Counting the levels of the Cornell potential for bottomonium

In the continuum in three dimensions, H = −0.2∇² + V(r), in GeV and GeV⁻¹, for two quarks of mass 5, with V(r) = −0.25/r + 0.15r. For E = 1.1, 0.9 and 0.6, limit the number N(ℓ) of levels below E with angular momentum ℓ, and the total Σ(2ℓ + 1)N(ℓ).

Limits and their constants are rounded outwards to the digits shown (lower ones down, upper ones up), before being turned into whole counts; bounds on q may have an extra margin. The tables' limits and the percentages come from the printed numbers.

In t = ln r, N(ℓ) counts the levels of −d²/dt² − q below −λ², where λ = ℓ + ½ and q = r²(E − V)/0.2. At E = 1.1, q = 0.25r(5 + 22r − 3r²), which peaks at r ≈ 5.0 and vanishes at 7.55. As q ≤ 50.01 ≤ 7.5², only ℓ ≤ 6 can count (Hardy). Each nodal interval needs its own share of ∫q₊^p dt, where q₊ = max(q, 0) (Bargmann for p = 1, otherwise Glaser–Martin–Grosse–Thirring):
∫q₊ dt ≈ 58.602, times 1/2, gives N ≤ 29.31/λ
∫q₊² dt ≈ 1952.8, times 3/16, gives N ≤ 366.2/λ³
∫q₊⁴ dt ≈ 3356900, times 945/8192, gives N ≤ 387300/λ⁷
∫√q₊ dt ≈ 13.387, times 2/π, gives N ≤ 8.53, as V is monotonic (Calogero–Cohn)
Solvable wells in t, with y ∝ r^b, give both limits. Morse's c + A(2y − y²) has ⌈(√A − √(λ² − c))/|b| − ½⌉ levels. A negative count means none. Interval arithmetic proves:
(a) Aimed at ℓ = 0, y = (r/5)² allows q ≥ −0.01 + 50(2y − y²), so N ≥ ⌈3.035 − √(λ² + 0.01)/2⌉.
(b) Aimed at ℓ = 0, y = (r/5)^(3/2) allows q ≤ 0.01 + 50(2y − y²), so N ≤ ⌈4.215 − 2√(λ² − 0.01)/3⌉.
The table has the three integral limits that depend on λ, which are to be rounded down, and the lettered ones, which are to be rounded up. Then come the range that all the limits prove, Calogero and Cohn's included, and the true N from a validated node count.
ℓ | p=1 | p=2 | p=4 | (a) | (b) | proved | N
0 | 58.7 | 2930 | 49600000 | 2.78 | 3.89 | 3–4 | 4
1 | 19.6 | 109 | 22700 | 2.28 | 3.22 | 3–4 | 3
2 | 11.8 | 23.5 | 635 | 1.78 | 2.55 | 2–3 | 3
3 | 8.38 | 8.55 | 60.2 | 1.28 | 1.89 | 2 | 2
4 | 6.52 | 4.02 | 10.4 | 0.78 | 1.22 | 1–2 | 2
5 | 5.33 | 2.21 | 2.55 | 0.28 | 0.55 | 1 | 1
6 | 4.51 | 1.34 | 0.80 | −0.22 | −0.11 | 0 | 0
The total, 71, is bracketed by 3 + 9 + 10 + 14 + 9 + 11 = 56 and 4 + 12 + 15 + 14 + 18 + 11 = 74. For ℓ ≤ 6, Bargmann alone allows 387, and all the integrals 186. Numerically, as λ rises from ½, N drops at λ ≈ 1.08, 2.79, 4.51 and 6.22. These have Σλ ≈ 14.60 and Σλ³ ≈ 355.4, which are 50% and 97% of their Lieb–Thirring limits, 29.31 and 366.2.

At E = 0.9, q = 0.25r(5 + 18r − 3r²), which peaks at r ≈ 4.1 and vanishes at 6.27. As q ≤ 29.09 ≤ 5.5², only ℓ ≤ 4 can count. The integrals are about 34.669, 668.88, 388420 and 10.487, so N ≤ 17.34/λ, 125.5/λ³, 44810/λ⁷ and 6.68.
(a) Aimed at ℓ = 0, y = (r/4.1)² allows q ≥ 29(2y − y²), so N ≥ ⌈2.192 − λ/2⌉.
(b) Aimed at ℓ = 0, y = (r/4.1)^(3/2) allows q ≤ 0.01 + 30(2y − y²), so N ≤ ⌈3.152 − 2√(λ² − 0.01)/3⌉.
ℓ | p=1 | p=2 | p=4 | (a) | (b) | proved | N
0 | 34.7 | 1010 | 5740000 | 1.94 | 2.83 | 2–3 | 3
1 | 11.6 | 37.2 | 2630 | 1.44 | 2.16 | 2–3 | 2
2 | 6.94 | 8.04 | 73.5 | 0.94 | 1.49 | 1–2 | 2
3 | 4.96 | 2.93 | 6.97 | 0.44 | 0.82 | 1 | 1
4 | 3.86 | 1.38 | 1.20 | −0.06 | 0.16 | 0–1 | 1
The total, 35, is bracketed by 2 + 6 + 5 + 7 = 20 and 3 + 9 + 10 + 7 + 9 = 38.

At E = 0.6, q = 1.25r + 3r² − 0.75r³, which peaks at r ≈ 2.9 and vanishes at 4.38. As q ≤ 10.57 ≤ 3.5², only ℓ ≤ 2 can count. The integrals are about 13.245, 91.748, 7000.3 and 6.7683, so N ≤ 6.623/λ, 17.21/λ³, 807.6/λ⁷ and 4.31.
(a) Aimed at ℓ = 0, y = (r/3)² allows q ≥ 10(2y − y²), so N ≥ ⌈1.081 − λ/2⌉.
(b) Aimed at ℓ = 0, y = (r/2.9)^(3/2) allows q ≤ 0.03 + 11(2y − y²), so N ≤ ⌈1.712 − 2√(λ² − 0.03)/3⌉.
ℓ | p=1 | p=2 | p=4 | (a) | (b) | proved | N
0 | 13.3 | 138 | 104000 | 0.83 | 1.40 | 1–2 | 2
1 | 4.42 | 5.10 | 47.3 | 0.33 | 0.72 | 1 | 1
2 | 2.65 | 1.11 | 1.33 | −0.17 | 0.05 | 0–1 | 0
The total, 5, is bracketed by 1 + 3 = 4 and 2 + 3 + 5 = 10.